Diamagnetism and the Landau bound combined

(a) A particle in the plane has H = Π² + V, where Π = p − A and ħ = 2m = 1. The field curl A is B = 3r/4 + 6, and V = 2r². Enclose its lowest energy E₀ over all angular momenta.
(b) As in (a), with B = 3r/2 + 6.
(c) As in (a), with B = 9r/2 + 6.

Bounds are rounded outwards (lower ones down, upper ones up). Gaps and percentages come from the rounded numbers as printed.

(a) As [Π₁, Π₂] = iB, Π² − B is a square. By the diamagnetic inequality also Π² ≥ div W − W² for any radial field W, with div W = W′ + W/r. Mixing them in shares θ and 1 − θ gives H ≥ U = V + θB + (1 − θ)(div W − W²).

θ = 1 has U = 2r² + 3r/4 + 6, and so E₀ ≥ 6.

θ = 0 with W = 4r/3 has
  U = 2r² + (8/3 − 16r²/9) = 2r²/9 + 8/3
  U − 8/3 = 2r²/9 ≥ 0
so E₀ ≥ 8/3 > 2.666.

θ = 9/10 with W = 13r/3 + 1/3 has
  U = 2r² + (9/10)(3r/4 + 6) + (1/10)(−169r²/9 − 26r/9 + 77/9 + 1/(3r)) = 11r²/90 + 139r/360 + 563/90 + 1/(30r)
  r(U − 97/15) = 11r³/90 + 139r²/360 − 19r/90 + 1/30 = (361/1080)(r − 6/19)² + 11r³/90 + 7r²/135 ≥ 0
so E₀ ≥ 97/15 > 6.466.

Upper bound. Take A azimuthal, of size r²/4 + 3r. Radial states see the potential r⁴/16 + 3r³/2 + 11r². The state ψ = e^(−a²r²/2) has ⟨rⁿ⁺²⟩/⟨rⁿ⟩ = (n + 2)/(2a²) and ⟨r⟩ = √π/(2a), and kinetic energy a². So ⟨H⟩ = a² + 1/(8a⁴) + 9√π/(8a³) + 11/a², which has a minimum near a = 1.89, and a = 11/6 gives E₀ ≤ 121/36 + 162/14641 + 243√π/1331 + 36/11 < 6.969.

So 6.466 ≤ E₀ ≤ 6.969, a gap of 7.9% of ⟨Π²⟩ (6.39). Numerically (uncertified) E₀ ≈ 6.9561. On the same scale the lower bounds 6.000, 2.666 and 6.466 miss it by 15%, 67% and 7.7%, and the upper by 0.20%.

(b) θ = 1 has U = 2r² + 3r/2 + 6, and so E₀ ≥ 6.

θ = 0 with W = 4r/3 has
  U = 2r² + (8/3 − 16r²/9) = 2r²/9 + 8/3
  U − 8/3 = 2r²/9 ≥ 0
so E₀ ≥ 8/3 > 2.66.

θ = 9/10 with W = 13r/3 + 2/3 has
  U = 2r² + (9/10)(3r/2 + 6) + (1/10)(−169r²/9 − 52r/9 + 74/9 + 2/(3r)) = 11r²/90 + 139r/180 + 56/9 + 1/(15r)
  r(U − 20/3) = 11r³/90 + 139r²/180 − 4r/9 + 1/15 = (20/27)(r − 3/10)² + 11r³/90 + 17r²/540 ≥ 0
so E₀ ≥ 20/3 > 6.66.

Upper bound. Take A azimuthal, of size r²/2 + 3r. Radial states see the potential r⁴/4 + 3r³ + 11r². The state ψ = e^(−a²r²/2) has ⟨rⁿ⁺²⟩/⟨rⁿ⟩ = (n + 2)/(2a²) and ⟨r⟩ = √π/(2a), and kinetic energy a². So ⟨H⟩ = a² + 1/(2a⁴) + 9√π/(4a³) + 11/a², which has a minimum near a = 1.95, and a = 2 gives E₀ ≤ 4 + 1/32 + 9√π/32 + 11/4 = 217/32 + 9√π/32 < 7.28.

So 6.66 ≤ E₀ ≤ 7.28, a gap of 9.2% of ⟨Π²⟩ (6.74). Numerically (uncertified) E₀ ≈ 7.266. On the same scale the lower bounds 6.00, 2.66 and 6.66 miss it by 19%, 68% and 9.0%, and the upper by 0.21%.

(c) θ = 1 has U = 2r² + 9r/2 + 6, and so E₀ ≥ 6.

θ = 0 with W = 4r/3 has
  U = 2r² + (8/3 − 16r²/9) = 2r²/9 + 8/3
  U − 8/3 = 2r²/9 ≥ 0
so E₀ ≥ 8/3 > 2.66.

θ = 9/10 with W = 4r + 1 has
  U = 2r² + (9/10)(9r/2 + 6) + (1/10)(−16r² − 8r + 7 + 1/r) = 2r²/5 + 13r/4 + 61/10 + 1/(10r)
  r(U − 29/4) = 2r³/5 + 13r²/4 − 23r/20 + 1/10 = (r − 1/6)²(2r/5 + 167/60) + (3/5)(r − 7/36)² ≥ 0
so E₀ ≥ 29/4 = 7.25.

Upper bound. Take A azimuthal, of size 3r²/2 + 3r. Radial states see the potential 9r⁴/4 + 9r³ + 11r². The state ψ = e^(−a²r²/2) has ⟨rⁿ⁺²⟩/⟨rⁿ⟩ = (n + 2)/(2a²) and ⟨r⟩ = √π/(2a), and kinetic energy a². So ⟨H⟩ = a² + 9/(2a⁴) + 27√π/(4a³) + 11/a², which has a minimum near a = 2.15, and a = 11/5 gives E₀ ≤ 121/25 + 5625/29282 + 3375√π/5324 + 25/11 < 8.43.

So 7.25 ≤ E₀ ≤ 8.43, a gap of 15% of ⟨Π²⟩ (7.97). Numerically (uncertified) E₀ ≈ 8.406. On the same scale the lower bounds 6.00, 2.66 and 7.25 miss it by 30%, 72% and 15%, and the upper by 0.30%.